Solvable potentials from below for a cosh-type well in three-dimensional hyperbolic space

(a) A particle in three-dimensional hyperbolic space of curvature −1 has H = −∇² + V with V = 2 cosh²r − 2 sech²r (ħ²/2m = 1), where r is the distance from a fixed point. E₀ < E₁ < … are its levels among radial states. Bound the first levels from below, each by its own solvable potential, and enclose the spacing E₁ − E₀.
(b) As in (a), with V = 2 cosh²r − 16 sech²r.

Bounds are rounded outwards (lower ones down, upper ones up). Percentages and bounds on E₁ − E₀ come from the rounded numbers as printed.

(a) Here ∇²ψ = ψ″ + 2ψ′ coth r, with weight sinh²r. Put y = sech²r ∈ (0, 1], so that y′ = −2y tanh r, tanh²r = 1 − y and V = 2/y − 2y.

By the min–max principle, V ≥ V₀ + C everywhere puts each level at least C above the matching level of V₀. The best V₀ can differ for each n.

Level n = 0. The Pöschl–Teller potential V₀ = −35y/4 has levels eₙ = 1 − (3/2 − 2n)² for n < 3/4, and a continuum from 1. Since
  y(V − V₀ − 22/3) = 2 − 22y/3 + 27y²/4 = (27/4)(y − 44/81)² + 2/243 ≥ 0
min–max gives E₀ ≥ −5/4 + 22/3 = 73/12.

Level n = 1. The Pöschl–Teller potential V₀ = −20y has levels eₙ = 1 − (3 − 2n)² for n < 3/2, and a continuum from 1. Since
  y(V − V₀ − 12) = 2 − 12y + 18y² = 18(y − 1/3)² ≥ 0
min–max gives E₁ ≥ 12.

Level n = 2. The Pöschl–Teller potential V₀ = −42y has levels eₙ = 1 − (5 − 2n)² for n < 5/2, and a continuum from 1. Since
  y(V − V₀ − 35/2) = 2 − 35y/2 + 40y² = 40(y − 7/32)² + 11/128 ≥ 0
min–max gives E₂ ≥ 35/2.

Upper bounds. The eigenvalues of H on any two-dimensional subspace, its Ritz values, lie above E₀ and E₁ in turn. Take φ = (sech r)^(7/2) and the orthogonal χ = (y − 5/8)φ. Matrix elements are taken as (g, Hh) = ∫(g′h′ + Vgh). Averaging over the normalized φ², ⟨yⁿ⁺¹⟩/⟨yⁿ⟩ = (2n + 5)/(2(n + 4)), so ⟨1/y⟩ = 2, ⟨y⟩ = 5/8, ⟨y²⟩ = 7/16 and ⟨y³⟩ = 21/64. Then
  (φ, Hφ) = ⟨2/y + 49/4 − 57y/4⟩ = 4 + 49/4 − 285/32 = 235/32
  (φ, Hχ) = ⟨−5/(4y) − 181/32 + 901y/32 − 85y²/4⟩ = −5/2 − 181/32 + 4505/256 − 595/64 = 37/256
  (χ, Hχ) = ⟨25/(32y) + 585/256 − 7073y/256 + 909y²/16 − 129y³/4⟩ = 25/16 + 585/256 − 35365/2048 + 6363/256 − 2709/256 = 1747/2048
  ‖χ‖² = ⟨25/64 − 5y/4 + y²⟩ = 25/64 − 25/32 + 7/16 = 3/64
The Ritz values solve (E − 235/32)(E − 1747/96) = 1369/3072, so E₀ ≤ 613/48 − √((521/96)² + 1369/3072) < 7.4 and E₁ ≤ 613/48 + √((521/96)² + 1369/3072) < 18.3.

So 6.0 ≤ E₀ ≤ 7.4 and 12.0 ≤ E₁ ≤ 18.3, which gives 4.6 ≤ E₁ − E₀ ≤ 12.3. Numerically (not certified) the levels are 7.09, 16.50 and 27.78, so the lower bounds 6.0, 12.0 and 17.5 miss by 12%, 48% and 109% of the first spacing.

(b) Put y = sech²r ∈ (0, 1], so that y′ = −2y tanh r, tanh²r = 1 − y and V = 2/y − 16y.

Level n = 0. The Pöschl–Teller potential V₀ = −20y has levels eₙ = 1 − (3 − 2n)² for n < 3/2, and a continuum from 1. Since
  y(V − V₀ − 45/8) = 2 − 45y/8 + 4y² = 4(y − 45/64)² + 23/1024 ≥ 0
min–max gives E₀ ≥ −8 + 45/8 = −19/8.

Level n = 1. The Pöschl–Teller potential V₀ = −30y has levels eₙ = 1 − (4 − 2n)² for n < 2, and a continuum from 1. Since
  y(V − V₀ − 21/2) = 2 − 21y/2 + 14y² = 14(y − 3/8)² + 1/32 ≥ 0
min–max gives E₁ ≥ −3 + 21/2 = 15/2.

Level n = 2. The Pöschl–Teller potential V₀ = −56y has levels eₙ = 1 − (6 − 2n)² for n < 3, and a continuum from 1. Since
  y(V − V₀ − 89/5) = 2 − 89y/5 + 40y² = 40(y − 89/400)² + 79/4000 ≥ 0
min–max gives E₂ ≥ −3 + 89/5 = 74/5.

Upper bounds. Take φ = sech⁴r and the orthogonal χ = (y − 2/3)φ. Averaging over the normalized φ², ⟨yⁿ⁺¹⟩/⟨yⁿ⟩ = 2(n + 3)/(2n + 9), so ⟨1/y⟩ = 7/4, ⟨y⟩ = 2/3, ⟨y²⟩ = 16/33 and ⟨y³⟩ = 160/429. Then
  (φ, Hφ) = ⟨2/y + 16 − 32y⟩ = 7/2 + 16 − 64/3 = −11/6
  (φ, Hχ) = ⟨−4/(3y) − 26/3 + 136y/3 − 40y²⟩ = −7/3 − 26/3 + 272/9 − 640/33 = −17/99
  (χ, Hχ) = ⟨8/(9y) + 40/9 − 398y/9 + 268y²/3 − 52y³⟩ = 14/9 + 40/9 − 796/27 + 4288/99 − 640/33 = 130/297
  ‖χ‖² = ⟨4/9 − 4y/3 + y²⟩ = 4/9 − 8/9 + 16/33 = 4/99
The Ritz values solve (E + 11/6)(E − 65/6) = 289/396, so E₀ ≤ 9/2 − √((19/3)² + 289/396) = 9/2 − √19767/22 < −1.89 and E₁ ≤ 9/2 + √((19/3)² + 289/396) = 9/2 + √19767/22 < 10.90.

So −2.38 ≤ E₀ ≤ −1.89 and 7.50 ≤ E₁ ≤ 10.90, which gives 9.39 ≤ E₁ − E₀ ≤ 13.28. Numerically (not certified) the levels are −1.963, 10.138 and 22.309, so the lower bounds −2.38, 7.50 and 14.80 miss by 3.4%, 22% and 62% of the first spacing.